Smearing bounds for a quantum plasma of four species

Point charges Z fill space on a rigid background of charge density −3/(4πr_s³), with Coulomb forces, in Hartree units. We bound the ground-state energy per particle, ε, at r_s = 0.03, 0.2, 1.5 and 8.

Species | Fixed share | Z | Mass | Statistics
A | 0.4 | 2 | 1 | Fermi, four flavours
B | 0.1 | 3 | 2 | Bose
C | 0.3 | 4 | 3 | Bose
D | 0.2 | 5 | 5 | Bose

Bounds are rounded outwards (lower ones down, upper ones up) unless marked ≈, and each species' trial energy is rounded up. Gaps come from the printed numbers.

Following Lieb and Narnhofer, smear each charge over a radius R, with a share Q(y) of it within yR. By Newton's theorem that lowers the repulsion, and with the self-energies Z²α/R added the electrostatic energy is positive. Here α = (1 + ∫₀¹Q²/y² dy)/2. The background costs ZβR²/(2r_s³) more, with β = ∫₀¹y² dQ. The best R = r_s∛(Zα/β) bounds the potential energy by −cZ^(5/3)/r_s, where c = (3/2)∛(α²β).

(a) The density ∝ y³(1 − y²)² has Q = 10y⁶ − 15y⁸ + 6y¹⁰, so Q²/y² = 100y¹⁰ − 300y¹² + 345y¹⁴ − 180y¹⁶ + 36y¹⁸. Then 2α = 1 + 100/11 − 300/13 + 23 − 180/17 + 36/19 = 60992/46189, and β = 15/2 − 12 + 5 = 1/2. So ∛(α/β) = 1.097 and c ≤ 0.9028.

(b) The density ∝ y(1 + y²) has Q = (3/5)y⁴ + (2/5)y⁶, so Q²/y² = (9/25)y⁶ + (12/25)y⁸ + (4/25)y¹⁰. Then 2α = 1 + 9/175 + 4/75 + 4/275 = 6464/5775, and β = 2/5 + 3/10 = 7/10. So ∛(α/β) = 0.9281 and c ≤ 0.9045.

(c) The density ∝ y³(1 + y³)(1 − y²) has Q = (132/49)y⁶ − (99/49)y⁸ + (88/49)y⁹ − (72/49)y¹¹, so Q²/y² = (17424/2401)y¹⁰ − (26136/2401)y¹² + (23232/2401)y¹³ + (9801/2401)y¹⁴ − (36432/2401)y¹⁵ + (7744/2401)y¹⁶ + (14256/2401)y¹⁷ − (12672/2401)y¹⁸ + (5184/2401)y²⁰. Then 2α = 1 + 1584/2401 − 26136/31213 + 11616/16807 + 3267/12005 − 2277/2401 + 7744/40817 + 792/2401 − 12672/45619 + 1728/16807 = 417058191/352862965, and β = 99/49 − 396/245 + 72/49 − 792/637 = 2007/3185. So ∛(α/β) = 0.9788 and c ≤ 0.9057.

The uniform ball has α = β = 3/5 and c = 9/10, the best of these. Here ⟨Z^(5/3)⟩ = 0.4 × 3.1748 + 0.1 × 6.2403 + 0.3 × 10.079 + 0.2 × 14.620 = 7.8417, which one radius for all would raise to ∛(⟨Z²⟩²⟨Z⟩) = ∛(12.3² × 3.3) = 7.9331. Ideal Fermi seas bound the kinetic energy by (0.4 × 0.17049)/r_s² ≈ 0.068196/r_s². From above, fermions take the best of a Fermi sea, a polarized one and a polarized determinant of Gaussians on a bcc lattice while bosons take a Bogoliubov state or a bcc crystal of Gaussians. The species are either mixed but independent, or apart in neutral domains, and the table has each one's energy per particle.

r_s | 0.03 | 0.2 | 1.5 | 8
ε ≥, uniform balls of one radius | −162.3 | −34.00 | −4.730 | −0.8915
ε ≥, (a) | −160.3 | −33.70 | −4.690 | −0.8839
ε ≥, (b) | −160.7 | −33.76 | −4.699 | −0.8856
ε ≥, (c) | −161.0 | −33.81 | −4.705 | −0.8868
ε ≥, uniform balls with R ∝ ∛Z | −159.5 | −33.59 | −4.675 | −0.8812
A mixed | 165.5 (sea) | 0.67 (sea) | −0.617 (crystal) | −0.1755 (crystal)
B mixed | −29.0 (Bogoliubov) | −6.41 (crystal) | −1.374 (crystal) | −0.2897 (crystal)
C mixed | −78.1 (Bogoliubov) | −20.55 (crystal) | −3.726 (crystal) | −0.7594 (crystal)
D mixed | −136.0 (crystal) | −34.75 (crystal) | −5.415 (crystal) | −1.0629 (crystal)
ε ≤, mixed | 12.7 | −13.48 | −2.585 | −0.5395
A apart | 448.8 (sea) | 5.19 (sea) | −0.738 (crystal) | −0.2617 (crystal)
B apart | −59.3 (Bogoliubov) | −10.45 (Bogoliubov) | −2.726 (crystal) | −0.6175 (crystal)
C apart | −106.8 (Bogoliubov) | −25.84 (crystal) | −5.075 (crystal) | −1.0519 (crystal)
D apart | −164.7 (Bogoliubov) | −48.72 (crystal) | −7.914 (crystal) | −1.5708 (crystal)
ε ≤, apart | 108.7 | −16.46 | −3.673 | −0.7961
best gap/(0.9⟨Z^(5/3)⟩/r_s) | 73% | 49% | 21% | 9.6%